Ground state of 10 particles with the Yukawa repulsion exp(−2r)/r on a ring torus

10 identical classical particles lie on the torus (ρ − 1.25)² + z² = 1 (ρ is the distance from the z axis). Each of the 45 pairs adds v = exp(−2r)/r, with r the straight-line distance. Enclose the lowest energy E₀ over all configurations.

Bounds are rounded outwards (lower ones down, upper ones up). Gaps come from the printed bounds.

The tangent in r² at r = 3.35 gives v ≥ 0.001782 − 0.00012606r² (rounded outwards). All points lie in a ball of squared radius 5.0625, so Σ_pairs r² ≤ 506.25, and E₀ ≥ 0.016. A regular 10-gon at ρ = 2.25 has the distances 1.391, 2.645, 3.641, 4.28, 4.5. Unrounded, they give v = 0.0446, 0.00191, 0.000189, 4.48×10⁻⁵, 2.74×10⁻⁵, so E₀ ≤ 0.468.

The best of 600 numerical descents (point group D5d), with its particles grouped by place on the meridian, and with distances and energies from the unrounded positions:
particles | ρ | z | azimuths φ (°) | nearest r | Σv within
5 | 1.834 | 0.812 | 0 72 144 216 288 | 1.98 | 0.03247
5 | 1.834 | −0.812 | 36 108 180 252 324 | 1.98 | 0.03247
Pairs between rows add 0.10001. The total, verified and rounded up, gives E₀ ≤ 0.16495.

Let K(x, x′) = Σ_m K_m(s, s′) cos m(φ − φ′), s being the place on the meridian. If each K_m is a positive semidefinite form in a few functions of s, then Σ_ij K, with i = j included, is a sum of squares. Subtracting it and sharing the one-body terms among the pairs gives E₀ ≥ 45 min [v − 2K(x, x′) + W(x) + W(x′)] with W = −K(x, x)/9. With functions adapted to the trial configuration above, a semidefinite program picks K at sampled positions, and the minimum is then bounded rigorously on small cells that cover all positions. Its dual, the relaxed optimum, is a pair distribution that no configuration need have. The table gives its (uncertified) particle count and mean z in zones cut midway between the rows above. Gaps are relative to 10a|v′(a)| = 0.478, with a = 1.98 the median nearest distance.
functions for m = 0, 1, … | relaxed optimum | lower bound | gap | seconds
3 1 1 | 4.81 at 0.77, 5.19 at −0.72 | 0.0649 | 21% | 6.7
4 2 2 1 | 4.82 at 0.57, 5.18 at −0.54 | 0.1239 | 8.6% | 6.1
6 4 3 2 1 1 | 5.02 at 0.73, 4.98 at −0.73 | 0.16171 | 0.68% | 7.7
8 7 5 4 3 2 1 1 | 5.03 at 0.77, 4.97 at −0.78 | 0.16469 | 0.054% | 9.1
12 9 8 7 5 5 4 3 2 1 1 | 5 at 0.81, 5 at −0.81 | 0.16482 | 0.027% | 11

A harmonic costs nothing on a thin ring where its own sum vanishes. On the trial's first row of 5, the unrounded angles give Σ_ij cos m(φ − φ′) = 0, 0, 0, 0, 25, 0, 0, 0, 0, 25 for m = 1 to 10. Most of the best kernel's gap of 0.00013 is lost in passing from sampled positions to whole cells.

In all, 0.16482 ≤ E₀ ≤ 0.16495, a gap of 0.027% against the tangent's 31%.